Bound states of a waveguide junction with three leads

· · · · ← A · ·
· · · · · B C ·
· · · · D E · ·
· F · G H I · ·
← J · K L M · ·
· N O P Q R S T
← U V · · · · ·

The lettered columns are 3, 1, 1, 1, 2, 1 and 2 wide, and the rows, from the top, 1, 1, 1, 3, 1, 3 and 2 high. Each arrow continues its row or column to infinity. With hard walls, bound the eigenvalues λₙ of −∇² below the continuum.

Bounds are rounded outwards (lower ones down, upper ones up). Gaps and binding energies come from the printed numbers.

The leads are 1 and 2 wide, so the continuum's edge is π²/4 = 2.467401. Cutting off the leads and separating these pieces, with Neumann conditions on all sides that aren't entirely wall, can only lower any level that lies below the edge:

piece | size | hard on | levels/π²
ABE | 2×3 | top | 0 + (1/6)² = 1/36; too high: 0 + (1/2)² = 1/4
C | 1×1 | right, bottom, top | too high: (1/2)² + 1 = 5/4
D | 1×1 | left, top | too high: (1/2)² + (1/2)² = 1/2
FJ | 3×4 | right, top | (1/6)² + (1/8)² = 25/576; (1/6)² + (3/8)² = 97/576; too high: (1/2)² + (1/8)² = 17/64
GHIKLM | 4×4 | left, right | (1/4)² + 0 = 1/16; (1/4)² + (1/4)² = 1/8; too high: (1/2)² + 0 = 1/4
NOUV | 4×5 | bottom | 0 + (1/10)² = 1/100; (1/4)² + (1/10)² = 29/400; 0 + (3/10)² = 9/100; (1/4)² + (3/10)² = 61/400; too high: 0 + (1/2)² = 1/4
PQRST | 7×3 | right, bottom | (1/14)² + (1/6)² = 29/882; (3/14)² + (1/6)² = 65/882; (5/14)² + (1/6)² = 137/882; too high: (1/14)² + (1/2)² = 25/98

With twelve values below 1/4, at most twelve levels lie there. Hard walls around FJ (3×4, with 25/144), GHIKLMPQR (4×7, with 65/784, 113/784 and 193/784), NOUV (4×5, with 41/400 and 89/400) and ST (3×3, with 2/9) prove at least seven.

Cut each lead off. A hard wall at the cut raises the levels. A Robin wall with the coefficient κ = √(t − ε), where t is that lead's threshold, can only lower any level that lies below the energy ε. With ε at the edge, finite elements (Lehmann–Goerisch from below, Ritz from above) bracket the count:

lead kept, in widths | Robin levels ≥ | hard levels ≤ | count | time
0 | 0.6368, 0.7741, 1.107, 1.320, 1.463, 1.703, 1.906, 2.110, 2.388, 2.627 | 0.6425, 0.8024, 1.112, 1.387, 1.498, 1.779, 1.946, 2.126, 2.557 | 8 to 9 | 1.0 s
1/2 | 0.6398, 0.7878, 1.109, 1.342, 1.480, 1.736, 1.918, 2.115, 2.410, 2.628 | 0.6402, 0.7896, 1.110, 1.348, 1.485, 1.750, 1.927, 2.119, 2.488 | 8 to 9 | 0.9 s
3/2 | 0.6399, 0.7886, 1.109, 1.344, 1.482, 1.742, 1.921, 2.116, 2.420, 2.622 | 0.6401, 0.7887, 1.110, 1.345, 1.483, 1.744, 1.923, 2.117, 2.449, 2.630 | 9 | 1.5 s

Putting ε at each level gives the lower bounds below, and trial tails that decay at the rate κ give the upper ones. Binding is the edge minus the upper bound.

n | widest lead's κ | lower | upper | binding/edge | gap/binding
1 | 1.351 | 0.639989 | 0.640002 | 74.1% | 0.00071%
2 | 1.295 | 0.788628 | 0.788636 | 68.0% | 0.00048%
3 | 1.165 | 1.10944 | 1.10947 | 55.0% | 0.0022%
4 | 1.059 | 1.34420 | 1.34425 | 45.5% | 0.0045%
5 | 0.9923 | 1.48237 | 1.48240 | 39.9% | 0.0030%
6 | 0.8511 | 1.74275 | 1.74280 | 29.4% | 0.0069%
7 | 0.7384 | 1.92196 | 1.92200 | 22.1% | 0.0073%
8 | 0.5922 | 2.11658 | 2.11661 | 14.2% | 0.0086%
9 | 0.1922 | 2.43033 | 2.43044 | 1.50% | 0.30%

So exactly nine levels lie below the edge. The maps give the trial probabilities in percent (uncertified), with the sign of ψ, or ± where both signs matter.

n = 1, with under 1% in the leads:
 ·  ·  ·  · <1  ·  ·
 ·  ·  ·  · <1 <1  ·
 ·  ·  · <1 <1  ·  ·
<1  ·  1  6  8  ·  ·
 1  ·  2  6  7  ·  ·
14  7 10 14 19  1 <1
 3  1  ·  ·  ·  ·  ·

n = 2, with under 1% in the leads:
  ·   ·   ·   ·  <1   ·   ·
  ·   ·   ·   ·  <1  <1   ·
  ·   ·   ·  <1  <1   ·   ·
 +1   ·  −1  −5  −7   ·   ·
 +3   ·  −1  −3  −4   ·   ·
+44  +8  ±1  −2  −6  −1  <1
+12  +1   ·   ·   ·   ·   ·

n = 3, with under 1% in the leads (rounding makes the sum 98%):
  ·   ·   ·   ·  <1   ·   ·
  ·   ·   ·   ·  <1  <1   ·
  ·   ·   ·  +1  +3   ·   ·
 <1   ·  +4 +21 +30   ·   ·
 <1   ·  <1  +1  ±1   ·   ·
 +2  <1  −3  −7 −18  −4  −2
 +1  <1   ·   ·   ·   ·   ·

n = 4, with under 1% in the leads:
  ·   ·   ·   ·  <1   ·   ·
  ·   ·   ·   ·  <1  <1   ·
  ·   ·   ·  <1  <1   ·   ·
+39   ·  <1  <1  <1   ·   ·
+25   ·  <1  <1  <1   ·   ·
±19  −2  −1  <1  +1  <1  <1
−12  −1   ·   ·   ·   ·   ·

n = 5, with under 1% in the leads:
  ·   ·   ·   ·  <1   ·   ·
  ·   ·   ·   ·  <1  <1   ·
  ·   ·   ·  <1  <1   ·   ·
 <1   ·  <1  ±1  +2   ·   ·
 <1   ·  −1  −1  <1   ·   ·
 ±5  −6 −13  −7 +17 +22 +17
 +8  <1   ·   ·   ·   ·   ·

n = 6, with 1% in the leads:
  ·   ·   ·   ·  <1   ·   ·
  ·   ·   ·   ·  −1  <1   ·
  ·   ·   ·  −1  −6   ·   ·
 +5   ·  ±1  ±6 ±13   ·   ·
 ±1   ·  +1  +4  +7   ·   ·
 ±8  −9  −6  ±2  ±4  −4  −5
+15  <1   ·   ·   ·   ·   ·

n = 7, with 1% in the leads (rounding makes the sum 97%):
  ·   ·   ·   ·  <1   ·   ·
  ·   ·   ·   ·  +1  <1   ·
  ·   ·   ·  +1  +4   ·   ·
+30   ·  <1  ±3  ±7   ·   ·
 ±1   ·  <1  −1  −3   ·   ·
−22  ±1  +3  +4  ±2  <1  −1
+11  +1   ·   ·   ·   ·   ·

n = 8, with under 1% in the leads:
  ·   ·   ·   ·  <1   ·   ·
  ·   ·   ·   ·  −2  <1   ·
  ·   ·   ·  −1  −5   ·   ·
 +8   ·  +2  ±5  ±6   ·   ·
 −1   ·  +1  +2  <1   ·   ·
±12  +7  +3  −3 −14  +6 +19
 ±2  +1   ·   ·   ·   ·   ·

n = 9, with 25% in the leads:
  ·   ·   ·   ·  <1   ·   ·
  ·   ·   ·   ·  <1  <1   ·
  ·   ·   ·  <1  <1   ·   ·
 −3   ·  +1  +1  −3   ·   ·
 +1   ·  +2  +1  −4   ·   ·
±10  −4  +6  +4  −8  ±1  +9
±15  −2   ·   ·   ·   ·   ·